Exactly solvable pieces for the spin-1 Heisenberg model on the J₁–J₂ square lattice, J = (−1, 1/3)

Spins 1 sit on the infinite J₁–J₂ square lattice. Its 2D cell has one site (A), and A(1,0) is A shifted by (1,0) cells. Each cell's four bonds form two symmetry classes:
class 1, J₁ = −1: A–A(1,0), A–A(0,1) (first neighbours, making a connected net)
class 2, J₂ = 1/3: A–A(1,1), A–A(1,−1) (second neighbours, making separate nets)
H = Σ J Sᵢ·Sⱼ counts each bond once, with ħ = 1. Bound the ground-state energy per site, e.

Decimal bounds are rounded outwards (lower ones down, upper ones up). Gaps and percentages come from the printed numbers.

Let cₖ be the mean of ⟨S·S⟩ over class k. The classes have 2 and 2 bonds per site, so e = −2c₁ + (2/3)c₂. An operator inequality on a small piece, averaged over its symmetry copies, constrains c₁ and c₂ in any state. Minimizing e under such constraints gives a lower bound. A piece's sites are numbered as listed, and a sum of spins shares its letter with its quantum number.

Single bonds allow −2 ≤ c₁, c₂ ≤ 1, so e ≥ −10/3, with the optimum c = (1, −2).

Stars.
(a) On the four-arm star {A, A(1,1), A(1,−1), A(−1,1), A(−1,−1)}, K = S₂+S₃+S₄+S₅ and T = S₁+K give S₁·K = (1/2)T(T+1) − (1/2)K(K+1) − 1, with minimum −5 at (K, T) = (4, 3) (next −4 at (3, 2), then −3 at (2, 1)). Its four bonds of class 2 give 4c₂ ≥ −5, which the last optimum's −8 violates.
By c₁ ≤ 1 and (a), e = 2(−c₁) + (1/6)(4c₂) ≥ −2 − 5/6 = −17/6, now at c = (1, −5/4).

Simplices gain nothing, as c = (1, −5/4) still satisfies the one inequality kept for these pieces: 4c₁ + 2c₂ ≥ −4, from equal weights on the tetrahedron {A, A(1,0), A(0,−1), A(1,−1)}.

Complete multipartite pieces.
(b) On the square {A, A(2,0), A(1,1), A(1,−1)} (opposite corners first), K = S₁+S₂, L = S₃+S₄ and T = K+L give K·L = (1/2)T(T+1) − (1/2)L(L+1) − (1/2)K(K+1), with minimum −6 at (K, L, T) = (2, 2, 0) (next −5 at (2, 2, 1)). Its four bonds of class 2 give 4c₂ ≥ −6, which the last optimum's −5 satisfies.
They gain nothing, as c = (1, −5/4) still satisfies all 4 inequalities kept for these pieces. The others aren't listed here.

Pieces with weighted inner bonds.
(c) On the tetrahedron {A, A(1,1), A(1,0), A(0,1)}, K = S₁+S₂, L = S₃+S₄ and T = K+L give −3K·L + 2S₃·S₄ + 2S₁·S₂ = −(3/2)T(T+1) + (5/2)L(L+1) + (5/2)K(K+1) − 8, with minimum −8 at (K, L, T) = (0, 0, 0) and (2, 2, 4) (next −7 at (1, 1, 2)). Its bonds 1–3, 1–4, 2–3, 2–4 (class 1) and 1–2, 3–4 (class 2), counted with their weights, give −12c₁ + 4c₂ ≥ −8, which the last optimum's −17 violates.
By (c), e = (1/6)(−12c₁ + 4c₂) ≥ −4/3, now at c = (1, 1).

Trial states give upper bounds.
Put all spins up. Then 0 of 2 and 0 of 2 bonds are antiparallel, so c = (1, 1) and e ≤ −4/3 < −1.3333.

Each row keeps the pieces above it, except in the last column. Gaps run from the exact fractions above to the −4/3 of the collinear state, relative to its magnitude.
pieces added | inequalities kept for these pieces (the strongest for each left side) | e ≥ | gap | e ≥ from these and single bonds
single bonds | 4 | −3.3334 | 150% | −3.3334
stars | 7 | −2.8334 | 113% | −2.8334
simplices | 1 | −2.8334 | 113% | −3.3334
complete multipartite pieces | 4 | −2.8334 | 113% | −3.0000
pieces with weighted inner bonds | 63 | −1.3334 | 0% | −1.3334
The last column also rests on:
  for complete multipartite pieces, e = 2(−c₁) + (1/6)(4c₂) ≥ −2 − 1 = −3
Of the inequalities kept in all rows together, 71 aren't printed above, as no bound in the table needs them.

The bounds meet, so e = −4/3 and the collinear state is an exact ground state. With e ≤ −4/3, single bonds and the lettered inequalities force c₁ ≥ 0.250; c₂ ≥ −1.250.

Varying J₂ alone needs no new inequality. The bound is then a broken line:
J₂ | optimal c | e ≥
0 to 1/3 | (1, 1) | −2 + 2J₂
1/3 to 2 | (1/4, −5/4) | −1/2 − (5/2)J₂
From J₂ = 0 to 1/3 the bound equals the energy of the collinear state, which is therefore a ground state there.